Spin-1 Ising chain, with J₁, J₂, K₁, W, D and h

An infinite chain has spins S = 0 or ±1. The energy is the sum over i of w = J₁Sᵢ₋₁Sᵢ + J₂Sᵢ₋₂Sᵢ + K₁Sᵢ₋₁²Sᵢ² + WSᵢ₋₂Sᵢ₋₁Sᵢ + DSᵢ² − hSᵢ. Bound the least energy per site, E₀, over all sequences, for (J₁, J₂, K₁, W, D, h) = (8, 5, 6, 2, 1, 9), (−5, 3, 4, 5, −3, 12) and (6, 7, −8, −5, 3, 4).

A sequence is a walk v → v′ on 9 states, the last two symbols, and w(x) is the cost of appending x. For any function u, u(v′) − u(v) telescopes, so E₀ ≥ min [w + u(v′) − u(v)] over all steps. Any cycle's mean cost is an upper bound, and the best u reaches the minimum mean cycle.

For (8, 5, 6, 2, 1, 9), no step is cheaper than appending + to −0, so E₀ ≥ −5 + 1 − 9 = −13. Let fₖ(v) = min [w + fₖ₋₁(v′)], with f₀ = 0, be the least cost of k steps from v.

v | w(+) | w(0) | w(−) | f₁ | f₂ | f₃ | f₄ | f₅
++ | 13 | 0 | 1 | 0 | −6 | −12 | −12 | −15
+0 | −3 | 0 | 5 | −3 | −8 | −8 | −11 | −16
+− | −7 | 0 | 21 | −7 | −13 | −13 | −16 | −21
0+ | 6 | 0 | 8 | 0 | −3 | −8 | −8 | −11
00 | −8 | 0 | 10 | −8 | −8 | −11 | −16 | −16
0− | −10 | 0 | 24 | −10 | −13 | −13 | −18 | −23
−+ | −1 | 0 | 15 | −1 | −3 | −8 | −13 | −13
−0 | −13 | 0 | 15 | −13 | −13 | −16 | −21 | −21
−− | −13 | 0 | 27 | −13 | −14 | −16 | −21 | −26

Cutting the walk into free pieces of k steps gives E₀ ≥ min fₖ/k = −13, −7, −16/3, −21/4, −26/5. Karp's algorithm finds the cycle (+00), which gives E₀ ≤ −8/3, leaving gaps of 35%, 15%, 9.0%, 8.7%, 8.5%. Gaps are relative to the full range of the energy per site, from the minimum to the maximum mean cycle, 89/3. Take u = min [fₖ + (8/3)k] over k = 0 to 5. Then no excess Δ = w + u(v′) − u(v) + 8/3 is negative:

v | u | Δ(+) | Δ(0) | Δ(−)
++ | −4 | 47/3 | 4 | 0
+0 | −8/3 | 7/3 | 0 | 2/3
+− | −23/3 | 1 | 0 | 56/3
0+ | 0 | 14/3 | 0 | 3
00 | −16/3 | 0 | 8/3 | 25/3
0− | −29/3 | 0 | 2 | 71/3
−+ | −7/3 | 0 | 7/3 | 37/3
−0 | −31/3 | 0 | 23/3 | 55/3
−− | −38/3 | 0 | 5 | 89/3

Δ vanishes along 00 → 0+ → +0 → 00, which repeats (+00), so E₀ = (D − h)/3 = −8/3. No other cycle ties. A cheapest fault, …(+00) +0−++−0+00 (+00)…, pays 2/3 on +0 → 0−. Now vary J₂ alone. As E₀ is concave, certificates at the crossings and limits (not shown) prove the whole table.

a ground state | E₀ | range
(+−) | J₂ − 1 | J₂ ≤ −6
(+0) | (J₂ − 8)/2 | −6 ≤ J₂ ≤ 8/3
(+00) | −8/3 | 8/3 ≤ J₂ ≤ 31/6
(++−0+0−) | (2 − 4J₂)/7 | 31/6 ≤ J₂ ≤ 47/3
(++−−) | 7 − J₂ | J₂ ≥ 47/3

For (−5, 3, 4, 5, −3, 12), no step is cheaper than appending + to −+, so E₀ ≥ −5 − 3 + 4 − 5 − 3 − 12 = −24.

v | w(+) | w(0) | w(−) | f₁ | f₂ | f₃ | f₄
++ | −8 | 0 | 10 | −8 | −16 | −28 | −36
+0 | −12 | 0 | 6 | −12 | −28 | −36 | −44
+− | −8 | 0 | 10 | −8 | −32 | −40 | −48
0+ | −16 | 0 | 18 | −16 | −24 | −32 | −44
00 | −15 | 0 | 9 | −15 | −31 | −39 | −47
0− | −6 | 0 | 8 | −6 | −30 | −38 | −46
−+ | −24 | 0 | 26 | −24 | −32 | −40 | −52
−0 | −18 | 0 | 12 | −18 | −34 | −42 | −50
−− | −4 | 0 | 6 | −4 | −28 | −36 | −44

So E₀ ≥ min fₖ/k = −24, −17, −14, −13. Karp's algorithm finds the cycle (++0), which gives E₀ ≤ −28/3, leaving gaps of 73%, 38%, 23%, 18%. Gaps are relative to the full range, 20. Take u = min [fₖ + (28/3)k] over k = 0 to 4. Then no excess Δ = w + u(v′) − u(v) + 28/3 is negative:

v | u | Δ(+) | Δ(0) | Δ(−)
++ | 0 | 4/3 | 0 | 6
+0 | −28/3 | 0 | 19/3 | 40/3
+− | −40/3 | 0 | 22/3 | 70/3
0+ | −20/3 | 0 | 20/3 | 62/3
00 | −37/3 | 0 | 28/3 | 58/3
0− | −34/3 | 0 | 16/3 | 58/3
−+ | −44/3 | 0 | 44/3 | 110/3
−0 | −46/3 | 0 | 37/3 | 76/3
−− | −28/3 | 0 | 10/3 | 46/3

Δ vanishes along +0 → 0+ → ++ → +0, which repeats (++0), so E₀ = (J₁ + J₂ + K₁ + 2D − 2h)/3 = −28/3. No other cycle ties. A cheapest fault, …(++0) +++0 (++0)…, pays 4/3 on ++ → ++. Now vary h ≥ 0 alone.

a ground state | E₀ | range
(−) | h − 6 | 0 ≤ h ≤ 2
(++−) | (−10 − h)/3 | 2 ≤ h ≤ 6
(++0) | (−4 − 2h)/3 | 6 ≤ h ≤ 16
(+) | 4 − h | h ≥ 16

For (6, 7, −8, −5, 3, 4), no step is cheaper than appending + to −−, so E₀ ≥ −6 − 7 − 8 − 5 + 3 − 4 = −27.

v | w(+) | w(0) | w(−) | f₁ | f₂ | f₃ | f₄
++ | −1 | 0 | −9 | −9 | −16 | −43 | −48
+0 | 6 | 0 | 0 | 0 | −15 | −22 | −35
+− | −3 | 0 | −7 | −7 | −34 | −39 | −48
0+ | −3 | 0 | −7 | −7 | −14 | −41 | −46
00 | −1 | 0 | 7 | −1 | −8 | −15 | −42
0− | −15 | 0 | 5 | −15 | −22 | −29 | −54
−+ | −5 | 0 | −5 | −5 | −14 | −39 | −48
−0 | −8 | 0 | 14 | −8 | −15 | −22 | −49
−− | −27 | 0 | 17 | −27 | −32 | −41 | −66

So E₀ ≥ min fₖ/k = −27, −17, −43/3, −33/2. Karp's algorithm finds the cycle (+−−), which gives E₀ ≤ −13, leaving gaps of 47%, 13%, 4.4%, 12%. Gaps are relative to the full range, 30. Take u = min [fₖ + 13k] over k = 0 to 4. Then no excess Δ = w + u(v′) − u(v) + 13 is negative:

v | u | Δ(+) | Δ(0) | Δ(−)
++ | −4 | 12 | 17 | 0
+0 | 0 | 17 | 13 | 11
+− | −8 | 18 | 21 | 0
0+ | −2 | 8 | 15 | 0
00 | 0 | 10 | 13 | 18
0− | −2 | 0 | 15 | 6
−+ | 0 | 4 | 13 | 0
−0 | 0 | 3 | 13 | 25
−− | −14 | 0 | 27 | 30

Δ vanishes along −− → −+ → +− → −−, which repeats (+−−), so E₀ = (3K₁ + 3W + 3D + h − J₁ − J₂)/3 = −13. No other cycle ties. A cheapest fault, …(+−−) ++−− (+−−)…, pays 4 on −+ → ++. Now vary h ≥ 0 alone.

a ground state | E₀ | range
(+−−) | (h − 43)/3 | 0 ≤ h ≤ 7
(++−−) | −12 | 7 ≤ h ≤ 15
(+) | 3 − h | h ≥ 15